Weighted clusters for the transverse-field Ising ferromagnet on a partly diamond-decorated square-octagon lattice, J = (−1, −0.6, −1), h = 2

Spins 1/2 with Pauli matrices X, Y, Z sit on the infinite square-octagon lattice with each bond of one kind replaced by a bonded pair of sites, each joined to both its ends. Its 2D cell has eight sites (A1 to A4, B1 to B4), and A4(−1,0) is A4 shifted by (−1,0) cells. Each cell's 14 bonds form three symmetry classes:
class 1, J₁ = −1: A1–A3, A1–A4(−1,0), A2–A3(0,−1), A2–A4(−1,−1) (original bonds, making squares)
class 2, J₂ = −0.6: A1–B1, A1–B3, A2–B1, A2–B3, A3–B2, A3–B4, A4–B2, A4–B4 (making squares)
class 3, J₃ = −1: B1–B3, B2–B4 (making dimers)
H = Σ J ZᵢZⱼ − h Σ Xᵢ counts each bond once, with h = 2. Bound the ground-state energy per site, e.

Bounds are rounded outwards (lower ones down, upper ones up). Unless stated otherwise, gaps and percentages come from the printed numbers.

Let z₁, z₂, z₃ be the means of ⟨ZZ⟩ over each class and x(A), x(B) those of ⟨X⟩ over each letter's sites. Then e = −0.5 z₁ − 0.6 z₂ − 0.25 z₃ − x(A) − x(B). A site's X term anticommutes with its half of its bonds, of norm 1.6 at an A site and 1.1 at a B site. Their squares add, so e ≥ −(1/2)√(2² + 1.6²) − (1/2)√(2² + 1.1²) ≥ −2.4219.

Any state bounds e from above. These repeat a unit along the given cell vectors, perhaps with commuting or disjoint gates on top, so that interval arithmetic can evaluate them on the infinite lattice.
optimized unit | repeated by | e ≤
eight unentangled spins | (1,0) (0,1) | −2.1028
eight spins with 14 commuting gates exp(−iθSᶻSᶻ), one a bond, in local axes | (1,0) (0,1) | −2.1515
one 16-site cluster | (1,0) (0,2) | −2.1495
one 16-site cluster joined by three 4-site gates | (1,0) (0,2) | −2.1683

For Anderson's cluster bound, spread one cell's total couplings, −4 for z₁, −4.8 for z₂, −2 for z₃, −8 for x(A) and −8 for x(B), over the matching terms in a cluster, to make an operator W. Averaged over its symmetry copies, ⟨W⟩ = 8e in the ground state, so e ≥ λ/8 for its lowest eigenvalue λ. The weights can be tuned, and other terms added with weights that cancel over equivalent places, since neither changes that average. These are five of 34 clusters tried with tuned weights, each the best trade-off of bound and simplicity in its size range, except III, picked as a weaker contrast:
I, A1 with its four neighbours and one further site: A1, B1, B3, A2, A3, A4(−1,0)
II, a class-3 bond with its two neighbours and four further sites: B1, B3, A1, A2, A3, A3(0,−1), A4(−1,0), A4(−1,−1)
III, A1 with its four neighbours and three further sites: A1, A3, A4(−1,0), A2(0,1), B1, B3, B1(0,1), B3(0,1)
IV, a class-3 bond with its two neighbours and six further sites: B1, B3, A1, A2, A3, A3(0,−1), A4(−1,0), A4(−1,−1), A1(0,−1), A2(0,1)
V, A1 with its four neighbours and nine further sites: A1, B1, B3, A2, A3, A4(−1,0), A2(0,1), B1(0,1), B3(0,1), A1(0,1), B2, B4, B2(−1,0), B4(−1,0)

The table has certified lower bounds on e, with the number of free weights in brackets. The gap is from a row's best bound to the best trial state's energy, relative to that energy's magnitude, 2.1683.
cluster | sites | bonds by class | equal weights | tuned weights | added pair terms | added three-site terms | gap | seconds
I | 6 | 2+4+1 | −2.2550 | −2.2051 (3) | −2.2051 (5) | −2.2051 (12) | 1.7% | 0.3
II | 8 | 4+4+1 | −2.2454 | −2.1959 (1) | none free | none free | 1.3% | 0.7
III | 8 | 4+4+2 | −2.2321 | −2.2147 (1) | −2.2048 (4) | −2.2046 (9) | 1.7% | 0.8
IV | 10 | 8+4+1 | −2.2285 | −2.1898 (3) | −2.1835 (8) | −2.1834 (20) | 0.70% | 2
V | 14 | 4+12+4 | −2.2311 | −2.1813 (6) | −2.1801 (27) | not run | 0.54% | 25
On V, tuned weights close 79% of the gap from −2.2311 and added pair terms 1.9%.

Number the sites of IV from 1 to 10. Each row's terms share its weight evenly.
for | terms | equal weight | mean in a ground state of that W | tuned weight
z₁ | 3–5, 3–7, 4–6, 4–8 | −2 | 0.353 | −3.6
z₁ | 5–10, 6–9, 7–10, 8–9 | −2 | 0.309 | −0.4
z₂ | 1–3, 1–4, 2–3, 2–4 | −4.8 | 0.468 | −4.8
z₃ | 1–2 | −2 | 0.426 | −2
x(A) | 3, 4 | −2 | 0.712 | −5.9
x(A) | 5, 6, 7, 8 | −4 | 0.899 | −2
x(A) | 9, 10 | −2 | 0.912 | −0.1
x(B) | 1, 2 | −8 | 0.820 | −8
Equal weights let x(A) be 0.712 on site 3 but 0.912 on the equivalent site 9. Tuning gives these two terms the weights −3.0 and −0.050, and both means become 0.835 in a mixture of the tuned W's lowest states. With these rounded weights, interval Cholesky factorization proves W ≥ −17.5182, so e ≥ −2.1898.

That optimum still tells apart operators that the lattice makes equivalent. Added terms equalize the sets (a) and (b) in turn, each the best of up to four tried, using two of the five further free weights.
set | added terms | mean just before its turn | weight
(a) | Z₃Z₁₀, Z₄Z₉ | 0.259 | −0.87
(a) | Z₅Z₇, Z₆Z₈ | 0.389 | 0.87
(b) | Y₃Y₁₀, Y₄Y₉ | −0.054 | −0.3
(b) | Y₅Y₇, Y₆Y₈ | −0.015 | 0.3
The eight earlier weights are now −4.08, 0.08, −4.8, −2, −7.2, −0.52, −0.28, −8. With this rounding, W ≥ −17.4717, so e ≥ −2.1840, a gain of 0.0058. With unrounded weights, the two steps bring 81% and 19% of the gain. The table's −2.1835 comes from a separate certificate, with all eight free weights tuned to seven decimals.

The best lower bound is the table's entry for V with added pair terms, whose certificate isn't printed. So −2.1801 ≤ e ≤ −2.1683, which is 0.0655 to 0.0773 below the unentangled state's −2.1028. Quantum Monte Carlo on 800 sites at temperature 1/10 gives an uncertified −2.1714 ± 0.0004, 74% of the way from the lower bound to the upper.
uncertified mean | optimum of cluster V | best trial state | difference × coefficient in e
z₁ | 0.3807 | 0.3183 | 0.0312
z₂ | 0.3067 | 0.2342 | 0.0435
z₃ | 0.3531 | 0.3224 | 0.0077
x(A) | 0.8290 | 0.8732 | −0.0442
x(B) | 0.8884 | 0.9148 | −0.0264
The last column adds up to 0.0118, which is cluster V's gap.

Retuning cluster IV, without added terms, at other values of h gives these bounds, beside some of its uncertified means:
h | e ≥ | x(A) | x(B)
0.5 | −1.3982 | 0.16 | 0.23
1 | −1.5453 | 0.34 | 0.46
1.5 | −1.8052 | 0.60 | 0.71
2.5 | −2.6389 | 0.92 | 0.94
3 | −3.1103 | 0.95 | 0.96
4 | −4.0786 | 0.97 | 0.98
Used as a trial state at another h, the original ground state has energy e + (−0.5 x(A) − 0.5 x(B))(h − 2), which can't be below that row's bound. Since e ≤ −2.1683, h = 2.5 gives 0.5 x(A) + 0.5 x(B) ≤ (−2.6389 + 2.1683)/(−0.5) ≤ 0.942 and h = 1.5 gives 0.5 x(A) + 0.5 x(B) ≥ (−1.8052 + 2.1683)/0.5 ≥ 0.726.